Bounds on the spread of a 8σ hole in BAs

BAs has a bond of 1.76 Å, with z pointing from B to As. Ĥ is the Coulomb Hamiltonian of 8 electrons (30 more are frozen) in 8 orbitals: 8σ² 9σ² 4π⁴ of Hartree–Fock (RHF) in cc-pVTZ, and the 4 virtual combinations closest to the STO-3G space. Its rounded integrals define a finite-basis problem, not the continuum one. Energies are in eV, with totals counted from E(RHF) = −2258.742 Eh. The Fock levels are 8σ −21.96 (66% on As), 9σ −12.79 (61% on As), 4π −8.97 (61% on As), 10σ −0.39 (74% on B), 5π 4.54 (61% on B) and 11σ 15.83 (53% on B). Percentages are uncertified weights of orbitals on atoms and, below, of vectors in excitations i → a of the RHF determinant (only the largest are listed).

ψ is the lowest of 492 ¹A₁ states (in C₂v). An electron is suddenly removed from 8σ. Bound the probability F(t) that the ion is left less than t above ψ, from k Lanczos steps on the normalized hole state. Their diagonal and off-diagonal elements a_k and b_k are fixed by its first 2k energy moments (ψ comes from an untimed, verified diagonalization). Bounds are rounded outwards. Widths are taken from the printed bounds; other table entries, intermediate steps and diagnostics use unrounded values.

The 8σ spin orbital has occupation 0.9916, and its hole spreads over 616 ²A₁ states with mean a₁ = 22.131, against Koopmans' 21.96. The variance, b₁² = 4.047², is 38% 9σ 4π → 5π, 17% 8σ² → 10σ and 9.4% 8σ 9σ → 11σ. By Cantelli, F(14) ≤ 4.047²/(4.047² + 8.131²) ≈ 0.199 and F(38) ≥ 15.869²/(4.047² + 15.869²) ≈ 0.938.

With a₂ = 28.148 and b₂ = 10.019, the orthonormal polynomials at t = 26 are p₁ = 3.869/4.047 = 0.9560 and p₂ = (−2.148×0.9560 − 4.047)/10.019 = −0.6089. So a line at 26 can hold at most 1/(1 + 0.9560² + 0.6089²) ≈ 0.438. It does so when the Lanczos matrix is extended to 3×3 with the diagonal element 26 − 10.019×0.9560/(−0.6089) ≈ 41.7, which gives the rounded weights 0.5564 at 18.8, 0.4377 at 26 and 0.0059 at 47.2. By the Chebyshev–Markov–Stieltjes inequalities, its weight below t, without and with that line, encloses the true one: F(26) is in [0.556, 0.995]. No gap is needed.

The chain goes on with (a, b) = (37.2, 13.2), (46.9, 16.3), …, and 32 steps take 9 ms. The table bounds F(t), and its last row the most that any cell of a fine partition of the energy axis can hold:
t | k = 1 | k = 2 | k = 4 | k = 8 | k = 16 | k = 32
14 | [0, 0.199] | [0, 0.092] | [0, 0.032] | [0, 0.004] | [0, 0.001] | [0, 0.001]
18 | [0, 0.490] | [0, 0.411] | [0, 0.397] | [0.091, 0.265] | [0.135, 0.223] | [0.141, 0.216]
20 | [0, 0.784] | [0, 0.783] | [0.066, 0.620] | [0.159, 0.412] | [0.170, 0.357] | [0.214, 0.235]
22 | [0, 0.999] | [0.074, 0.946] | [0.192, 0.846] | [0.204, 0.822] | [0.241, 0.776] | [0.390, 0.713]
24 | [0.175, 1] | [0.341, 0.980] | [0.364, 0.972] | [0.532, 0.927] | [0.607, 0.895] | [0.679, 0.853]
26 | [0.477, 1] | [0.556, 0.995] | [0.640, 0.985] | [0.729, 0.969] | [0.774, 0.949] | [0.826, 0.916]
30 | [0.790, 1] | [0.790, 1] | [0.885, 0.994] | [0.909, 0.989] | [0.932, 0.984] | [0.952, 0.977]
38 | [0.938, 1] | [0.964, 1] | [0.973, 1] | [0.979, 0.999] | [0.984, 0.998] | [0.986, 0.995]
any one line | ≤ 1 | ≤ 0.91 | ≤ 0.68 | ≤ 0.63 | ≤ 0.54 | ≤ 0.47

Diagonalization (uncertified) finds the main lines 0.11 at 16.47 (27% 9σ 4π → 5π), 0.20 at 21.35 (22% 9σ 4π² → 5π²), 0.28 at 21.95 (39% 9σ 4π² → 5π²) and 0.13 at 24.08 (38% 9σ 4π → 5π). The widest interval left, at t = 22, is 0.05 eV from the line at 21.95. At k = 32, the moments prove that no state of the ion holds half of the 8σ hole, so the orbital picture fails for it.

For each hole, the same bounds on F at a window's two ends bound the weight in it:
hole | occupation | a₁ | b₁ | k | heaviest Ritz line | window | weight in it
8σ | 0.992 | 22.13 | 4.05 | 32 | 0.443 at 21.62 | 20 to 24 | [0.444, 0.638]
9σ | 0.933 | 13.78 | 4.20 | 32 | 0.931 at 12.84 | 11 to 15 | [0.931, 0.932]
4π | 0.959 | 9.68 | 2.46 | 32 | 0.979 at 9.36 | 7 to 11 | [0.978, 0.979]